Bounds on ⟨1/r₁₂⟩ and ⟨p₁·p₂⟩ in the lowest P° state of charges −2, −1, +3 with masses 1, 3, ∞

Particles 1, 2 and 3 have charges −2, −1, +3 and masses 1, 3, ∞, and move in continuous space. With ħ = 1,
H = p₁²/2 + p₂²/6 − 6/r₁ − 3/r₂ + 2/r₁₂,
where r₁ and r₂ are measured from particle 3.
The P° sector has L = 1 and odd parity. Enclose ⟨1/r₁₂⟩ and ⟨p₁·p₂⟩ in the lowest P° state of the exact problem.

Bounds and intervals are rounded outwards (lower ends down, upper ends up), but coefficients to the nearest. The percentage comes from the printed bounds.

Let E(h) be the sector's lowest level for H + hO. The exact state of H is a trial function for it, so E(h) ≤ E(0) + h⟨O⟩, and for h > 0
(E(h) − E(0))/h ≤ ⟨O⟩ ≤ (E(0) − E(−h))/h.
Both sides need lower bounds on E(±h), but only an upper bound on E(0), which Rayleigh–Ritz gives. The lower bounds are Temple's E ≥ ⟨H⟩ − σ²/(ρ − ⟨H⟩), with σ² the variance of Lehmann's optimal function. The number ρ bounds the second level of H ± hO from below. It comes from a comparison atom with a fixed centre, by Bazley's projection, which replaces 1/r₁₂ by the inverse of the matrix of r₁₂ on a few hydrogenic states. If each energy is enclosed to within δ, then for small h the interval's width is about |E″|h + 2δ/h, and the two errors balance at h = √(2δ/|E″|). There is no bound where no trial function gets below ρ at one of ±h.

O = 1/r₁₂ in the P° state. The functions are
ψ = [w₂P(Ω) + w₁P(Ω − 2)] exp(−6r₁ − 2.5r₂) + [w₁P(Ω − 1) + w₂P(Ω − 2)] exp(−3.4r₁ − 9r₂) + [w₂P(Ω − 2) + w₁P(Ω − 3)] exp(−6.9r₁ − 6.9r₂),
where wⱼ = xⱼ + iyⱼ, and each P(n) is any polynomial of degree n in r₁, r₂, r₁₂ (absent for n < 0).
h | ⟨O⟩ at Ω = 2 (17 terms, 0.1 s) | ⟨O⟩ at Ω = 3 (43 terms, 0.5 s) | ⟨O⟩ at Ω = 5 (161 terms, 10 s)
0.2 | [−0.6, 1.7] | [0.54, 1.06] | [0.71, 0.89]
0.06 | [−2.2, 3.5] | [0.2, 1.4] | [0.771, 0.830]
0.02 | [−8, 9] | [−0.8, 2.5] | [0.779, 0.823]
0.006 | [−27, 29] | [−5, 7] | [0.753, 0.848]
0.002 | [−83, 84] | [−16, 17] | [0.66, 0.94]
0.0006 | [−275, 277] | [−53, 55] | [0.35, 1.25]
At h = −0.02, H + hO = 0.5p₁² + (1/6)p₂² − 6/r₁ − 3/r₂ + 1.98/r₁₂. Without the repulsion its second level is 1s3p at −19.5000, and projecting on 8 states gives −18.1957, which rounds down to ρ = −18.196. The last column's entry at h = 0.02 comes from E(−0.02) ≥ −18.409869, E(0) ≤ −18.393424 and E(0.02) ≥ −18.377840, and the others likewise from bounds that aren't shown. The Ritz functions themselves give ⟨O⟩ = 0.816, 0.802 and 0.800, uncertified. Second differences of Ritz values give |E″| ≈ 0.81, so the balance predicts h ≈ 0.026 at Ω = 5 (δ = 2.7e-4), and is quoted only where it fits the table.

O = p₁·p₂ in the P° state.
h | ⟨O⟩ at Ω = 2 (17 terms, 0.1 s) | ⟨O⟩ at Ω = 3 (43 terms, 0.5 s) | ⟨O⟩ at Ω = 5 (161 terms, 10 s)
0.03 | no bound | no bound | no bound
0.009 | [−19, 166] | [−4, 22] | [−0.05, 0.19]
0.003 | [−55, 83] | [−11, 16] | [−0.10, 0.13]
0.0009 | [−183, 205] | [−36, 39] | [−0.31, 0.33]
0.0003 | [−552, 571] | [−107, 110] | [−0.9, 1.0]
0.00009 | [−1840, 1854] | [−356, 358] | [−3.0, 3.1]
At h = −0.003, |p₁·p₂| ≤ (p₁² + p₂²)/2 gives H + hO ≥ 0.4985p₁² + 0.16517p₂² − 6/r₁ − 3/r₂ + 2/r₁₂ (coefficients rounded). Without the repulsion its second level is 1s3p at −19.5678, and projecting on 8 states gives −18.2442, which rounds down to ρ = −18.245. The last column's entry at h = 0.003 comes from E(−0.003) ≥ −18.393806, E(0) ≤ −18.393424 and E(0.003) ≥ −18.393715, and the others likewise from bounds that aren't shown. The Ritz functions themselves give ⟨O⟩ = −0.01, −0.0008 and −0.002, uncertified.

What follows, from the best two ends in each table.
0.779 ≤ ⟨1/r₁₂⟩ ≤ 0.823, a width of 5.5% of its midpoint. By Jensen's inequality ⟨r₁₂⟩ ≥ 1.21.
−0.05 ≤ ⟨p₁·p₂⟩ ≤ 0.13. Its sign isn't decided.